A particle in a convex hexagon

The vertices are A(1, 0), B(2, 0), C(7, 1), D(6, 2), E(3, 2) and F(0, 1). Bound the lowest eigenvalue λ of the continuum −∇² with hard walls.

Bounds are rounded outwards (lower ones down, upper ones up), and mean energies are rounded up. Gaps and errors come from the printed bounds.

Each side has a linear function d that vanishes on it, and a point's distance from it is d/|∇d|.

side | function | length | value at (3, 1) | length/distance
AB | d₁ = y | 1 | 1 | 1
BC | d₂ = 5y + 2 − x | √26 | 4 | 13/2
CD | d₃ = 8 − x − y | √2 | 4 | 1/2
DE | d₄ = 2 − y | 3 | 1 | 3
EF | d₅ = x + 3 − 3y | √10 | 3 | 10/3
FA | d₆ = x + y − 1 | √2 | 3 | 2/3

The area is S = 9, the perimeter P = 15.090, and the last column adds up to Q = 15.000. As d₂ + 2d₄ + d₅ = 9, the inradius is R ≤ 9/(√26 + 2 + √10) ≤ 0.8771. With j = 2.4048255… the first zero of J₀, the classical inequalities for convex regions give:

name | inequality | bound
Hersch | λ ≥ (π/2R)² | 3.207
Makai | λ ≥ (πP/4S)² | 1.734
Faber–Krahn | λ ≥ πj²/S | 2.018
Pólya–Szegő | λ ≤ j²Q/2S | 4.820
Pólya | λ ≤ (πP/2S)² | 6.937

Next, |∇ψ|² = (1/13)(2∂xψ − 3∂yψ)² + (1/13)(3∂xψ + 2∂yψ)². The longest chords in these directions are (9/17)×(2, −3) (between E and (69/17, 7/17)) and 1×(3, 2) (between B and (5, 2)). On a chord t×v, the squared derivative along v costs at least π²/t², so λ ≥ π²(289/1053 + 1/13) ≥ 3.467.

Barta's bound is the infimum of −∇²φ/φ for a positive φ. With φ = d₁^0.1 d₂^0.9 d₃^0.7 d₄^0.4 d₅^0.6 d₆^0.6 that ratio is

0.09/d₁² + 2.34/d₂² + 0.42/d₃² + 0.24/d₄² + 2.4/d₅² + 0.48/d₆² − 0.9/(d₁d₂) + 0.14/(d₁d₃) + 0.08/(d₁d₄) + 0.36/(d₁d₅) − 0.12/(d₁d₆) + 5.04/(d₂d₃) + 3.6/(d₂d₄) + 17.28/(d₂d₅) − 4.32/(d₂d₆) − 0.56/(d₃d₄) − 1.68/(d₃d₅) + 1.68/(d₃d₆) − 1.44/(d₄d₅) + 0.48/(d₄d₆) + 1.44/(d₅d₆).

Exact Bernstein coefficients on 34 triangles show it to be at least 2.75. At (3.3, 1.2), where d = (1.2, 4.7, 3.5, 0.8, 2.7, 3.5), it is 2.765. This bound is below Hersch's.

Crouzeix–Raviart elements prove λ₂ ≥ 5.48, so Temple's bound is mean − variance/(5.48 − mean). The trial states are d₁d₂d₃d₄d₅d₆ times a polynomial. The mean energy and variance below belong to the polynomial that is best for Temple, and Rayleigh's upper bound has its own.

degree | terms | mean | variance | Temple | Rayleigh | gap/Rayleigh | time
0 | 1 | 4.603 | 12.9 | no bound | 4.603 | – | 8 ms
1 | 3 | 4.523 | 13.4 | no bound | 4.492 | – | 9 ms
2 | 6 | 4.335 | 8.34 | no bound | 4.208 | – | 10 ms
4 | 15 | 4.563 | 4.49 | no bound | 4.099 | – | 20 ms
6 | 28 | 4.6432 | 3.096 | 0.943 | 4.065 | 77% | 30 ms
8 | 45 | 4.6613 | 2.479 | 1.633 | 4.0536 | 60% | 40 ms

Lehmann–Goerisch with 946 quintic finite-element functions gives 4.043548 ≤ λ ≤ 4.043554. Measured from the latter, Temple's error at degree 8 is about 240 times Rayleigh's. At B, with 168.7°, ψ grows as r^1.07, but these polynomials as r².